Ground-state phase diagram of the hard-core lattice gas on the star lattice

The infinite star lattice has sites (0,−5), (−5,0), (5,0), (3,1), (1,3), (0,5), repeated with periods (4,4) and (−4,8), with metric R² = x² + xy + y². Each site has an occupation n = 0 or 1, and H = Σ V nᵢnⱼ − Σ μ nᵢ, counting each pair once, with couplings labelled by symmetry class. No two particles may form a pair of class 1, 2, 3 or 4.

class | R² | example | pairs per site
1 | 3 | (5,0) to (3,1) | 1
2 | 4 | (3,1) to (1,3) | 1/2
3 | 13 | (5,0) to (1,3) | 2
4 | 25 | (5,0) to (0,5) | 1
5 | 27 | (7,0) to (1,3) | 1
7 | 39 | (−4,1) to (1,3) | 2

Bound the ground-state energy per site, E₀, for all real V₅, V₇ and μ.

With spatial averages θ = ⟨n⟩ and P = ⟨nᵢnⱼ⟩, the energy per site is E = −μθ + V₅P₅ + 2V₇P₇. An inequality that holds in every state of a small cluster can be averaged over all the cluster's symmetry images. That makes it a linear constraint on these moments in any configuration, periodic or not. Below, a, b, c, … are the values on a cluster's sites, in order, and brackets give the classes of their pairs.

On the triangle a (7,0), b (1,3), c (0,5) [bc excluded; ab in class 5; ac in 7], the integer N = b+c−a has ⟨N⟩ = θ and ⟨N²⟩ = 3θ − 2P₅ − 2P₇, so N(N−1) ≥ 0 gives L₁ = θ − P₅ − P₇ ≥ 0.
On the 6-site cluster a (4,−3), b (4,−1), c (5,0), d (7,0), e (3,1), f (1,3) [ab, ac, ae, bc, bd, be, bf, cd, ce, cf, de, ef excluded; ad, af, df in 5], N = a+b+c+d+e+f has ⟨N⟩ = 6θ and ⟨N²⟩ = 6θ + 6P₅, so (N−1)(N−2) ≥ 0 gives L₂ = 1 − 6θ + 3P₅ ≥ 0.
On a (4,−1), b (5,0), c (7,0), d (3,1), e (1,3), f (−1,4), g (0,5), add these lines, whose means follow the arrows:
  g − (a + b + d + e + f) → −4θ
  −2cg → −2P₇
  bf − ag → 0, in a further class 6, with R² = 28
Over 13 allowed states the least sum is −1, so L₃ = 1 − 4θ − 2P₇ ≥ 0.
On a (−1,−3), b (−3,−1), c (4,−1), d (−4,1), e (3,1), f (−4,3), g (1,3), k (−3,4), l (−1,4), add:
  e − (b + c + d + f + g + k + l) → −6θ
  dl − ek → 0, in class 5
  2ak + bl + ck + dg + ef → 6P₇
  bg + cf − 2ae → 0, in a further class 8′, with R² = 48
  bc − de → 0, in a further class 9, with R² = 49
  cd − be → 0, in a further class 10, with R² = 52
Over 32 allowed states the least sum is −1, so L₄ = 1 − 6θ + 6P₇ ≥ 0.

These, with the obvious P₅ ≥ 0 and P₇ ≥ 0, enclose a polytope with 6 vertices. As E is linear, its least value at a vertex bounds E₀ from below.

vertex | k with Lₖ = 0 | θ | P₅ | P₇ | E
I | 2, 4 | 1/6 | 0 | 0 | −μ/6
II | 1 | 0 | 0 | 0 | 0
III | 2, 3, 4 | 2/9 | 1/9 | 1/18 | (V₅ + V₇ − 2μ)/9
IV | 1, 4 | 1/6 | 1/6 | 0 | (V₅ − μ)/6
V | 1, 2, 3 | 1/6 | 0 | 1/6 | (2V₇ − μ)/6
VI | 1, 3, 4 | 2/9 | 1/6 | 1/18 | (3V₅ + 2V₇ − 4μ)/18

Periodic structures realize these:
I: particles only where x − y ≡ 2 mod 6 (6-site cell).
II: the empty lattice.
III: particles only where 8x + y ≡ 1, 11 mod 18 (18-site cell).
IV: particles only at (4,−3), (7,0), (1,3), with periods (12,0), (0,12) (18-site cell).
V: particles only at (1,−4), (3,1), (−4,3), with periods (12,0), (0,12) (18-site cell).
VI: particles only at (0,−5), (4,−3), (−8,−1), (7,0), (−4,1), (1,3), (9,4), (−1,9), with periods (16,−8), (4,16) (36-site cell).

As all 6 are realized, the bound is always exact. A realized vertex is a ground state wherever no adjacent vertex (in brackets) is lower:
I: μ ≥ 0 (II), 2V₅ + 2V₇ ≥ μ (III), V₅ ≥ 0 (IV), V₇ ≥ 0 (V).
II: μ ≤ 0 (I), V₅ ≥ μ (IV), 2V₇ ≥ μ (V).
III: μ ≥ 2V₅ + 2V₇ (I), 4V₇ + μ ≥ 2V₅ (V), V₅ ≥ 0 (VI).
IV: V₅ ≤ 0 (I), μ ≥ V₅ (II), 2V₇ ≥ μ (VI).
V: V₇ ≤ 0 (I), μ ≥ 2V₇ (II), 2V₅ ≥ 4V₇ + μ (III), 3V₅ ≥ 4V₇ + μ (VI).
VI: V₅ ≤ 0 (III), μ ≥ 2V₇ (IV), 4V₇ + μ ≥ 3V₅ (V).

The last table starts from the box in which each moment has its own range, and admits the Lₖ by cluster size. It counts the region's vertices and those that a structure realizes. The searches whose results were kept took 0.2 s, with candidate clusters and inequalities already listed.

inequalities | vertices | realized | relative volume
none | 8 | 1 | 897
up to 3 sites | 4 | 1 | 150
up to 6 sites | 4 | 3 | 1.38
up to 7 sites | 5 | 3 | 1.21
up to 9 sites | 6 | 6 | 1.00